Li₂He⁶⁺ as an unsymmetric line: a lower bound from the local energy of a Jastrow function, built term by term from a shortlist

Two electrons move around these fixed nuclei, with positions (x, y, z) in bohr:
  1: charge 2 at (0, 0, 0.122)
  2: charge 3 at (0, 0, 0.822)
  3: charge 3 at (0, 0, −0.858)
E is the ground-state energy. In atomic units, without the constant repulsion between the nuclei, H = −∇²/2 + V, where ∇ acts on the coordinates of both electrons, u is the distance between them, and V is 1/u plus the sum over electrons and nuclei of −(charge)/(distance). Write Δ for ∇².
A variational calculation with many Gaussians gives −18.183, a little above E (computed). The task is to prove a lower bound without a basis set.

Terms that are alike share a coefficient, and are written as sums:
  Σ is over all the nuclei
  Σ_A is over nucleus 1
  Σ_B is over nucleus 2
  Σ_C is over nucleus 3
  Σ_M is over the pair (2, 3), 1.7 apart
  Σ_T is over the triple (1, 2, 3)
Inside a sum, a, b and d are an electron's distances from the first, second and third nucleus. So |∇a| = 1 and Δa = 2/a, and c = ∇a·∇b is the cosine of the angle between the directions to the two nuclei. Also r² = x² + y² + z². A term for one electron stands for its sum over both.
Terms for both electrons depend on u and, inside a sum, on the electrons' distances a₁ and a₂ from the nucleus, on Hylleraas's coordinates s = a₁ + a₂ and t = a₁ − a₂, and on the scalar product h of their positions measured from it. In those terms p = a₁a₂, and c is instead h/p, the cosine of the angle between the electrons. Then
  |∇s|² = 2, |∇t|² = 2, |∇u|² = 2, |∇h|² = (s² + t²)/2, ∇s·∇t = 0, ∇s·∇u = s(1 − c)/u, ∇s·∇h = sc, ∇t·∇u = t(1 + c)/u, ∇t·∇h = −tc, ∇u·∇h = −u, Δs = 2s/p, Δt = −2t/p, Δu = 4/u, Δh = 0.
They may also use g = Σ(1/(0.1 + a²)) and v = z/√(0.2 + r²), with a subscript for the electron.

The local energy of φ = exp(−S) is
  W = Hφ/φ = V + ΔS/2 − |∇S|²/2.
For any state ψ, integration by parts gives ⟨ψ|H − W|ψ⟩ = ∫|∇ψ − ψ∇φ/φ|²/2 ≥ 0, so E ≥ inf W (Barta's inequality). Here S must be finite inside the region. It may have cusps, but no kink across a surface, which would add a delta function to W. W is concave in the coefficients of S, so optimizing them is a convex problem with one constraint for each configuration, and only a few constraints are active. Adding a multiple of f to S changes W at the rate Δf/2 − ∇S·∇f. It can raise the best bound by at most its coefficient times the sum of these rates, weighted by the active constraints' Lagrange multipliers. Limits are for ε → 0⁺. Where W diverges, the constraint is that its leading coefficient is not negative, and the rates are those of that coefficient. The rates use the printed coefficients. Multipliers and optimized values are only computed. The multipliers add up to 1, apart from those where W diverges, and negligible ones are left out. “Proved” means that W ≥ the bound was verified for all configurations by interval arithmetic on boxes, with 1/r as a coordinate far away, and with each pole bounded through its coefficient. In six dimensions that is costly, so only the last S is proved. To keep it affordable, the optimization holds the coefficient of each pole at a nucleus above 0.036, and that of 1/u above 0.15. The proved bound is rounded down, and the gaps and the final percentage come from the printed energies.

Start with S = α Σ_A(a) + β Σ_B(a) + γ Σ_C(a), a product of orbitals on all the nuclei. W's poles at the nuclei must not be negative, so α ≥ 2, β ≥ 3 and γ ≥ 3. But far away all the ∇a are parallel, so |∇S|² tends to at least 128, and the best bound is only −64. S needs each cusp only near its own nucleus.

The first new term comes from a scan of logarithms and reciprocals of sums over the nuclei, with constants sized from the charges and the variational calculation. Every candidate in turn is added, with all the coefficients roughly optimized, and one is picked by how much of the gap to the computed E it closes, with a penalty for its length. The other candidates shown are sampled afterwards, favouring those that gain, but leaving out any that beat it or nearly tie.

Round 1. About 170 candidates are tried for a term δf, including these:
  f = ln(Σ(exp(−1.5a))), for which, with m for the sum, ∇m = Σ((−1.5 exp(−1.5a))∇a), Δm = Σ((2.25 − 3/a) exp(−1.5a)) and Δf = Δm/m − |∇m|²/m².
  f = ln(0.5 Σ_A(exp(−4a)) + Σ_B(exp(−4a)) + Σ_C(exp(−4a))).
  f = ln(Σ_A(exp(−6a)) + Σ_B(exp(−6a)) + 2 Σ_C(exp(−6a))).
  f = ln(Σ_A(exp(−6a)) + 0.7 Σ_B(exp(−6a)) + Σ_C(exp(−6a))).
  f = ln(Σ(exp(−6a))), for which, with m for the sum, ∇m = Σ((−6 exp(−6a))∇a), Δm = Σ((36 − 12/a) exp(−6a)) and Δf = Δm/m − |∇m|²/m².
With all the coefficients optimized again:
  f | best δ | bound
  ln(Σ(exp(−1.5a))) | −2.9 | −19.3
  ln(0.5 Σ_A(exp(−4a)) + Σ_B(exp(−4a)) + Σ_C(exp(−4a))) | −0.68 | −20.8
  ln(Σ_A(exp(−6a)) + Σ_B(exp(−6a)) + 2 Σ_C(exp(−6a))) | −0.34 | −23.3
  ln(Σ_A(exp(−6a)) + 0.7 Σ_B(exp(−6a)) + Σ_C(exp(−6a))) | −0.34 | −23.3
  ln(Σ(exp(−6a))) | −0.34 | −23.3
Keep ln(Σ(exp(−1.5a))), so that S = α Σ_A(a) + β Σ_B(a) + γ Σ_C(a) + δ ln(Σ(exp(−1.5a))).
Refined further, the optimum has δ ≈ −2.85, γ ≈ −0.0246, β ≈ 0.219 and α ≈ −0.66, and before rounding gives inf W ≈ −19.35 (computed), which leaves a gap of 1.2 to the computed E.
At the optimum, the active constraints are:
  (1) electron 1 at (−0.23, 0.01, 0.73), 0.25 from nucleus 2; electron 2 at (0.37, 0, −0.9), 0.37 from nucleus 3; u ≈ 1.7: multiplier 0.79
  (2) electron 1 at (0.16, 0, 0.04), 0.18 from nucleus 1; electron 2 at (−0.32, 0, 0.82), 0.32 from nucleus 2; u ≈ 0.92: multiplier 0.21

Later terms often gain nothing until others are there, so a larger search, which is not shown, first makes a shortlist. From about 270 simple terms, sized in the same way, it adds many to S, picking each to reduce the mean square of W's shortfall below a goal near the computed E. It then drops the least useful of them until 10 are left, and repeats the adding and dropping twice more.
The later rounds go back to the S of round 1, and only decide in what order to add these terms, and when to stop. Each optimizes roughly with every unused one, then fully with the three that look best, and keeps the best of those. Their pairs are tried too, and the best pair is kept instead if it does clearly better and none of the three gains much alone. Only then are the pairs shown, without near-ties. A few other terms are drawn at random for comparison. They are never kept, and are left out if they nearly tie with the best of the three, or beat it.

Round 2. The shortlist has 10 candidates for a term ηf, and these look best:
  f = ln(Σ_A(exp(−3a)) + 2 Σ_B(exp(−3a)) + Σ_C(exp(−3a))).
  f = v₁v₂.
  f = u, Δf = 4/u.
Others, for comparison:
  f = ln(Σ_A(exp(−4a)) + Σ_B(exp(−4a)) + 0.5 Σ_C(exp(−4a))).
  f = Σ_B(1/(0.2 + a²)), Δf = Σ_B(8a²/(0.2 + a²)³ − 6/(0.2 + a²)²).
With all the coefficients optimized again:
  f | rates at (1), (2) | weighted sum | best η | bound
  ln(Σ_A(exp(−3a)) + 2 Σ_B(exp(−3a)) + Σ_C(exp(−3a))) | −0.13, −4.6 | −1.1 | −0.36 | −19.03
  v₁v₂ | 0.96, 1.4 | 1.1 | 0.11 | −19.27
  u | −2.0, −2.3 | −2.1 | −0.037 | −19.31
  ln(Σ_A(exp(−4a)) + Σ_B(exp(−4a)) + 0.5 Σ_C(exp(−4a))) | 0.78, −9.0 | −1.3 | −0.12 | −19.28
  Σ_B(1/(0.2 + a²)) | −10, 7.8 | −6.3 | −0.0078 | −19.32
Keep ln(Σ_A(exp(−3a)) + 2 Σ_B(exp(−3a)) + Σ_C(exp(−3a))), so that S = α Σ_A(a) + β Σ_B(a) + γ Σ_C(a) + δ ln(Σ(exp(−1.5a))) + η ln(Σ_A(exp(−3a)) + 2 Σ_B(exp(−3a)) + Σ_C(exp(−3a))).
Refined further, the optimum has η ≈ −0.353, δ ≈ −1.71, γ ≈ 0.155, β ≈ 0.292 and α ≈ −0.328, and before rounding gives inf W ≈ −19.03 (computed), which leaves a gap of 0.85.
At the optimum, the active constraints are:
  (1) electron 1 at (−0.28, 0, 0.84), 0.28 from nucleus 2; electron 2 at (0.33, 0, 0.17), 0.33 from nucleus 1; u ≈ 0.91: multiplier 0.66
  (2) electron 1 at (−0.25, 0, −1.02), 0.30 from nucleus 3; electron 2 at (0.16, 0, 0.45), 0.36 from nucleus 1; u ≈ 1.5: multiplier 0.34

Round 3. The shortlist has nine candidates for a term ζf, and these look best:
  f = u.
  f = Σ_A(h/(2 + s)), Δf = Σ_A(−2hs/(p(2 + s)²) − 2sc/(2 + s)² + 4h/(2 + s)³).
  f = Σ_T(1/(a + b + d)).
Others, for comparison:
  f = Σ(u/(0.5 + s)²), Δf = Σ(4/(u(0.5 + s)²) − 4s(1 − c)/(u(0.5 + s)³) − 4su/(p(0.5 + s)³) + 12u/(0.5 + s)⁴).
  f = Σ_B(1/(0.2 + a²)).
  f = ln(0.7 Σ_A(exp(−6a)) + Σ_B(exp(−6a)) + Σ_C(exp(−6a))).
With all the coefficients optimized again:
  f | rates at (1), (2) | weighted sum | best ζ | bound
  u | −2.6, −1.7 | −2.3 | −0.090 | −18.96
  Σ_A(h/(2 + s)) | 0.65, 0.44 | 0.58 | 0.097 | −18.99
  Σ_T(1/(a + b + d)) | 0.56, −0.33 | 0.26 | 0.094 | −19.02
  Σ(u/(0.5 + s)²) | −2.3, −1.1 | −1.9 | −0.045 | −18.98
  Σ_B(1/(0.2 + a²)) | 2.6, −2.9 | 0.73 | no gain (meaning under about 1% of what is left to gain)
  ln(0.7 Σ_A(exp(−6a)) + Σ_B(exp(−6a)) + Σ_C(exp(−6a))) | −1.77, 3.84 | 0.14 | no gain
Some pairs, as ζf + κg:
  f | g | best ζ, κ | bound
  u | Σ_A(h/(2 + s)) | −0.27, −0.49 | −18.88
  Σ_A(h/(2 + s)) | Σ_T(1/(a + b + d)) | 0.078, 0.050 | −18.99
  u | Σ_T(1/(a + b + d)) | −0.14, 0.15 | −18.95
Keep u and Σ_A(h/(2 + s)), so that S = α Σ_A(a) + β Σ_B(a) + γ Σ_C(a) + δ ln(Σ(exp(−1.5a))) + η ln(Σ_A(exp(−3a)) + 2 Σ_B(exp(−3a)) + Σ_C(exp(−3a))) + ζu + κ Σ_A(h/(2 + s)).
Refined further, the optimum has κ ≈ −0.486, ζ ≈ −0.263, η ≈ −0.362, δ ≈ −1.59, γ ≈ 0.308, β ≈ 0.439 and α ≈ −0.267, and before rounding gives inf W ≈ −18.88 (computed), which leaves a gap of 0.70.
At the optimum, the active constraints are:
  (1) electron 1 at (0.34, 0, −0.83), 0.34 from nucleus 3; electron 2 at (0.22, 0, 0.46), 0.40 from nucleus 1; u ≈ 1.3: multiplier 0.6
  (2) electron 1 at (0.23, 0, 0.9), 0.24 from nucleus 2; electron 2 at (−0.24, 0, −1.08), 0.33 from nucleus 3; u ≈ 2.0: multiplier 0.21
  (3) electron 1 at (0.22, 0, 0.77), 0.23 from nucleus 2; electron 2 at (0.24, 0, 0.2), 0.25 from nucleus 1; u ≈ 0.57: multiplier 0.1
  (4) electron 1 at (0.26, 0, 0.79), 0.26 from nucleus 2; electron 2 at (0.33, 0, −0.94), 0.34 from nucleus 3; u ≈ 1.7: multiplier 0.09

Round 4. The shortlist has seven candidates for a term νf, and these look best:
  f = v₁v₂.
  f = Σ(t²/(0.5 + s)²), Δf = Σ(4/(0.5 + s)² − 4t²/(p(0.5 + s)²) − 4st²/(p(0.5 + s)³) + 12t²/(0.5 + s)⁴).
  f = ln(Σ_A(exp(−1.5a)) + Σ_B(exp(−1.5a)) + 0.5 Σ_C(exp(−1.5a))).
Others, for comparison:
  f = Σ_B(t²/(1 + s)³), Δf = Σ_B(4/(1 + s)³ − 4t²/(p(1 + s)³) − 6st²/(p(1 + s)⁴) + 24t²/(1 + s)⁵).
  f = ln(Σ_A(exp(−4a)) + Σ_B(exp(−4a)) + 0.03 Σ_C(exp(−4a))).
  f = Σ_A(h/(0.5 + s)³), Δf = Σ_A(−6hs/(p(0.5 + s)⁴) − 6sc/(0.5 + s)⁴ + 24h/(0.5 + s)⁵).
With all the coefficients optimized again:
  f | rates at (1), (2), (3), (4) | weighted sum | best ν | bound
  v₁v₂ | 1.5, 1.5, −1.8, 1.0 | 1.1 | 0.055 | −18.83
  Σ(t²/(0.5 + s)²) | 0.49, 0.53, 1.2, 0.76 | 0.59 | 0.098 | −18.84
  ln(Σ_A(exp(−1.5a)) + Σ_B(exp(−1.5a)) + 0.5 Σ_C(exp(−1.5a))) | −0.34, 2.2, −2.6, 1.3 | 0.12 | 0.63 | −18.82
  Σ_B(t²/(1 + s)³) | −0.030, −0.022, 0.18, −0.016 | −0.0061 | no gain
  ln(Σ_A(exp(−4a)) + Σ_B(exp(−4a)) + 0.03 Σ_C(exp(−4a))) | 4.2, 5.0, −8.1, 4.7 | 3.2 | 0.022 | −18.83
  Σ_A(h/(0.5 + s)³) | −0.069, 0.11, −0.76, −0.087 | −0.10 | −0.22 | −18.86
Some pairs, as νf + τg:
  f | g | best ν, τ | bound
  ln(Σ_A(exp(−1.5a)) + Σ_B(exp(−1.5a)) + 0.5 Σ_C(exp(−1.5a))) | Σ(t²/(0.5 + s)²) | 0.86, 0.094 | −18.79
  ln(Σ_A(exp(−1.5a)) + Σ_B(exp(−1.5a)) + 0.5 Σ_C(exp(−1.5a))) | v₁v₂ | 0.71, 0.047 | −18.80
  v₁v₂ | Σ(t²/(0.5 + s)²) | 0.065, 0.090 | −18.77
Keep v₁v₂ and Σ(t²/(0.5 + s)²), so that S = α Σ_A(a) + β Σ_B(a) + γ Σ_C(a) + δ ln(Σ(exp(−1.5a))) + η ln(Σ_A(exp(−3a)) + 2 Σ_B(exp(−3a)) + Σ_C(exp(−3a))) + ζu + κ Σ_A(h/(2 + s)) + νv₁v₂ + τ Σ(t²/(0.5 + s)²).
Refined further, the optimum has τ ≈ 0.0887, ν ≈ 0.066, κ ≈ −0.589, ζ ≈ −0.285, η ≈ −0.412, δ ≈ −1.53, γ ≈ 0.258, β ≈ 0.404 and α ≈ −0.206, and before rounding gives inf W ≈ −18.77 (computed), which leaves a gap of 0.59.
At the optimum, the active constraints are:
  (1) electron 1 at (0.24, 0, 0.57), 0.35 from nucleus 2; electron 2 at (0.51, 0, −0.54), 0.60 from nucleus 3; u ≈ 1.1: multiplier 0.38
  (2) electron 1 at (−0.27, 0, 0.77), 0.27 from nucleus 2; electron 2 at (0.36, 0, −1), 0.39 from nucleus 3; u ≈ 1.9: multiplier 0.37
  (3) electron 1 at (0.16, 0, 0.26), 0.21 from nucleus 1; electron 2 at (0.34, 0, 0.87), 0.34 from nucleus 2; u ≈ 0.64: multiplier 0.22
  (4) electron 1 at (0.24, 0, 0.5), 0.40 from nucleus 2; electron 2 at (−0.43, 0, −0.94), 0.44 from nucleus 3; u ≈ 1.6: multiplier 0.03
  (5) electron 1 at (ε, 0, −0.858), on nucleus 3; electron 2 at (0.16, 0, −0.19), 0.35 from nucleus 1; u ≈ 0.69: εW → γ − 1.14δ − 2.81η − 1.54τ − 3 (to three digits), multiplier 0.47
  (6) electron 1 at (ε, 0, 0.822), on nucleus 2; electron 2 at (0.4, 0, 0.27), 0.43 from nucleus 1; u ≈ 0.68: εW → β − 1.05δ − 2.82η − 1.54τ − 3 (to three digits), multiplier 0.011

Round 5. The shortlist has five candidates for a term ξf, and these look best:
  f = Σ(t²/(0.5 + u)), Δf = Σ(4/(0.5 + u) − 4t²/(p(0.5 + u)) − 4t²(2 + c)/(u(0.5 + u)²) + 4t²/(0.5 + u)³).
  f = Σ_T(1/(a + b + d)).
  f = ln(Σ_A(exp(−1.5a)) + Σ_B(exp(−1.5a)) + 0.5 Σ_C(exp(−1.5a))).
Others, for comparison:
  f = ln(Σ_A(exp(−4a)) + Σ_B(exp(−4a)) + 0.1 Σ_C(exp(−4a))).
  f = Σ_M(ab/(a + b)), Δf = Σ_M(2a/(b(a + b)) + 2b/(a(a + b)) + 2c/(a + b) − 2a(2 + c)/(a + b)² − 2b(2 + c)/(a + b)² + 4ab(1 + c)/(a + b)³).
  f = Σ_C(a²/(0.5 + a)), Δf = Σ_C(6/(0.5 + a) − 6a/(0.5 + a)² + 2a²/(0.5 + a)³).
With all the coefficients optimized again:
  f | rates at (1), (2), (3), (4), (5), (6) | weighted sum | best ξ | bound
  Σ(t²/(0.5 + u)) | −0.53, 1.3, −4.0, 0.082, −1.2, −1.2 | −1.2 | −0.045 | −18.74
  Σ_T(1/(a + b + d)) | 0.0057, 0.81, −0.50, 0.11, −0.14, −0.18 | 0.13 | 0.21 | −18.75
  ln(Σ_A(exp(−1.5a)) + Σ_B(exp(−1.5a)) + 0.5 Σ_C(exp(−1.5a))) | 0.319, 1.95, −1.63, 1.13, −0.925, −1.08 | 0.071 | 0.83 | −18.72
  ln(Σ_A(exp(−4a)) + Σ_B(exp(−4a)) + 0.1 Σ_C(exp(−4a))) | 4.9, 5.1, −5.3, 7.1, −3.3, −3.8 | 1.2 | 0.035 | −18.75
  Σ_M(ab/(a + b)) | −0.44, −0.74, −0.41, −0.85, 1.0, 1.0 | −0.076 | −0.38 | −18.75
  Σ_C(a²/(0.5 + a)) | 0.72, −0.43, −0.80, 0.43, 0, 0 | −0.049 | no gain
Some pairs, as ξf + θg:
  f | g | best ξ, θ | bound
  ln(Σ_A(exp(−1.5a)) + Σ_B(exp(−1.5a)) + 0.5 Σ_C(exp(−1.5a))) | Σ(t²/(0.5 + u)) | 0.72, −0.025 | −18.71
  Σ(t²/(0.5 + u)) | Σ_T(1/(a + b + d)) | −0.051, 0.32 | −18.69
  ln(Σ_A(exp(−1.5a)) + Σ_B(exp(−1.5a)) + 0.5 Σ_C(exp(−1.5a))) | Σ_T(1/(a + b + d)) | 0.97, 0.22 | −18.68
Keep ln(Σ_A(exp(−1.5a)) + Σ_B(exp(−1.5a)) + 0.5 Σ_C(exp(−1.5a))) and Σ_T(1/(a + b + d)), so that S = α Σ_A(a) + β Σ_B(a) + γ Σ_C(a) + δ ln(Σ(exp(−1.5a))) + η ln(Σ_A(exp(−3a)) + 2 Σ_B(exp(−3a)) + Σ_C(exp(−3a))) + ζu + κ Σ_A(h/(2 + s)) + νv₁v₂ + τ Σ(t²/(0.5 + s)²) + ξ ln(Σ_A(exp(−1.5a)) + Σ_B(exp(−1.5a)) + 0.5 Σ_C(exp(−1.5a))) + θ Σ_T(1/(a + b + d)).
Refined further, the optimum has θ ≈ 0.222, ξ ≈ 0.974, τ ≈ 0.0696, ν ≈ 0.0708, κ ≈ −0.571, ζ ≈ −0.271, η ≈ −0.417, δ ≈ −2.42, γ ≈ 0.136, β ≈ 0.517 and α ≈ −0.0323, and before rounding gives inf W ≈ −18.68 (computed), which leaves a gap of 0.50.
At the optimum, the active constraints with the largest multipliers, apart from those where W diverges, are:
  (1) electron 1 at (0.22, 0, 0.59), 0.32 from nucleus 2; electron 2 at (0.45, 0, −0.42), 0.63 from nucleus 3; u ≈ 1.0: multiplier 0.37
  (2) electron 1 at (0.31, 0, 0.8), 0.31 from nucleus 2; electron 2 at (−0.12, 0, −1.24), 0.40 from nucleus 3; u ≈ 2.1: multiplier 0.27
  (3) electron 1 at (0.19, 0, 0.74), 0.21 from nucleus 2; electron 2 at (0.27, 0, 0.16), 0.27 from nucleus 1; u ≈ 0.59: multiplier 0.17
  (4) electron 1 at (0.22, 0, 0.21), 0.24 from nucleus 1; electron 2 at (−0.67, 0, 1.01), 0.70 from nucleus 2; u ≈ 1.2: multiplier 0.13

Round 6. The shortlist has three candidates for a term ωf:
  f = Σ(t²/(1 + u)), Δf = Σ(4/(1 + u) − 4t²/(p(1 + u)) − 4t²(2 + c)/(u(1 + u)²) + 4t²/(1 + u)³).
  f = Σ(t²/(0.5 + u)).
  f = Σ_B(t²/(0.5 + s)), Δf = Σ_B(4/(0.5 + s) − 4t²/(p(0.5 + s)) − 2st²/(p(0.5 + s)²) + 4t²/(0.5 + s)³).
Others, for comparison:
  f = g₁g₂.
  f = 1/(0.2 + r²), Δf = 8r²/(0.2 + r²)³ − 6/(0.2 + r²)².
  f = ln(0.5 Σ_A(exp(−6a)) + Σ_B(exp(−6a)) + Σ_C(exp(−6a))).
With all the coefficients optimized again:
  f | best ω | bound
  Σ(t²/(1 + u)) | −0.050 | −18.66
  Σ(t²/(0.5 + u)) | −0.052 | −18.64
  Σ_B(t²/(0.5 + s)) | −0.028 | −18.67
  g₁g₂ | 0.000084 | −18.68
  1/(0.2 + r²) | no gain
  ln(0.5 Σ_A(exp(−6a)) + Σ_B(exp(−6a)) + Σ_C(exp(−6a))) | no gain
Some pairs, as ωf + σg:
  f | g | best ω, σ | bound
  Σ(t²/(0.5 + u)) | Σ_B(t²/(0.5 + s)) | −0.040, −0.024 | −18.63
  Σ(t²/(1 + u)) | Σ_B(t²/(0.5 + s)) | −0.037, −0.027 | −18.64
  Σ(t²/(0.5 + u)) | Σ(t²/(1 + u)) | −0.27, 0.29 | −18.59
Keep Σ(t²/(0.5 + u)) and Σ(t²/(1 + u)), so that S = α Σ_A(a) + β Σ_B(a) + γ Σ_C(a) + δ ln(Σ(exp(−1.5a))) + η ln(Σ_A(exp(−3a)) + 2 Σ_B(exp(−3a)) + Σ_C(exp(−3a))) + ζu + κ Σ_A(h/(2 + s)) + νv₁v₂ + τ Σ(t²/(0.5 + s)²) + ξ ln(Σ_A(exp(−1.5a)) + Σ_B(exp(−1.5a)) + 0.5 Σ_C(exp(−1.5a))) + θ Σ_T(1/(a + b + d)) + ω Σ(t²/(0.5 + u)) + σ Σ(t²/(1 + u)).
Refined further, the optimum has σ ≈ 0.288, ω ≈ −0.27, θ ≈ 0.416, ξ ≈ 1.19, τ ≈ 0.0974, ν ≈ 0.0569, κ ≈ −0.471, ζ ≈ −0.305, η ≈ −0.394, δ ≈ −2.68, γ ≈ 0.12, β ≈ 0.545 and α ≈ 0.0194, and before rounding gives inf W ≈ −18.59 (computed), which leaves a gap of 0.41.
At the optimum, the active constraints with the largest multipliers, apart from those where W diverges, are:
  (1) electron 1 at (0.3, 0, 0.75), 0.31 from nucleus 2; electron 2 at (−0.05, 0, −1.27), 0.42 from nucleus 3; u ≈ 2.1: multiplier 0.31
  (2) electron 1 at (0.36, 0, 0.67), 0.39 from nucleus 2; electron 2 at (0.62, 0, −0.46), 0.74 from nucleus 3; u ≈ 1.2: multiplier 0.27
  (3) electron 1 at (0, 0.18, 0.62), 0.27 from nucleus 2; electron 2 at (0.31, 0, 0.19), 0.32 from nucleus 1; u ≈ 0.56: multiplier 0.25
  (4) electron 1 at (−0.2, 0, 0.56), 0.33 from nucleus 2; electron 2 at (0.45, 0, −0.46), 0.60 from nucleus 3; u ≈ 1.2: multiplier 0.12

Round 7. The shortlist has one candidate for a term λf:
  f = Σ_B(t²/(0.5 + s)).
Others, for comparison:
  f = Σ(ln(1 + s)), Δf = Σ(2s/(p(1 + s)) − 2/(1 + s)²).
  f = ln(0.5 Σ_A(exp(−6a)) + Σ_B(exp(−6a)) + Σ_C(exp(−6a))).
  f = Σ_A(ln(0.05 + a²)), Δf = Σ_A(6/(0.05 + a²) − 4a²/(0.05 + a²)²).
With all the coefficients optimized again:
  f | best λ | bound
  Σ_B(t²/(0.5 + s)) | −0.032 | −18.56
  Σ(ln(1 + s)) | no gain
  ln(0.5 Σ_A(exp(−6a)) + Σ_B(exp(−6a)) + Σ_C(exp(−6a))) | no gain
  Σ_A(ln(0.05 + a²)) | no gain
Keep Σ_B(t²/(0.5 + s)), so that S = α Σ_A(a) + β Σ_B(a) + γ Σ_C(a) + δ ln(Σ(exp(−1.5a))) + η ln(Σ_A(exp(−3a)) + 2 Σ_B(exp(−3a)) + Σ_C(exp(−3a))) + ζu + κ Σ_A(h/(2 + s)) + νv₁v₂ + τ Σ(t²/(0.5 + s)²) + ξ ln(Σ_A(exp(−1.5a)) + Σ_B(exp(−1.5a)) + 0.5 Σ_C(exp(−1.5a))) + θ Σ_T(1/(a + b + d)) + ω Σ(t²/(0.5 + u)) + σ Σ(t²/(1 + u)) + λ Σ_B(t²/(0.5 + s)).
Refined further, the optimum has λ ≈ −0.0324, σ ≈ 0.335, ω ≈ −0.297, θ ≈ 0.453, ξ ≈ 1.07, τ ≈ 0.101, ν ≈ 0.0529, κ ≈ −0.479, ζ ≈ −0.307, η ≈ −0.386, δ ≈ −2.58, γ ≈ 0.134, β ≈ 0.509 and α ≈ 0.0344, and before rounding gives inf W ≈ −18.56 (computed), which leaves a gap of 0.38.

With the coefficients rounded one at a time, optimizing the rest again, and with room left for the interval arithmetic,
  S = 0.015 Σ_A(a) + 0.503 Σ_B(a) + 0.14 Σ_C(a) − 2.54 ln(Σ(exp(−1.5a))) − 0.38 ln(Σ_A(exp(−3a)) + 2 Σ_B(exp(−3a)) + Σ_C(exp(−3a))) − 0.31u − 0.5 Σ_A(h/(2 + s)) + 0.05v₁v₂ + 0.1 Σ(t²/(0.5 + s)²) + ln(Σ_A(exp(−1.5a)) + Σ_B(exp(−1.5a)) + 0.5 Σ_C(exp(−1.5a))) + 0.44 Σ_T(1/(a + b + d)) − 0.27 Σ(t²/(0.5 + u)) + 0.3 Σ(t²/(1 + u)) − 0.03 Σ_B(t²/(0.5 + s))
is proved to give E ≥ −18.6. Without the electrons' repulsion the energy would be −19.626 (computed), so the bound recovers about 71% of what the repulsion adds.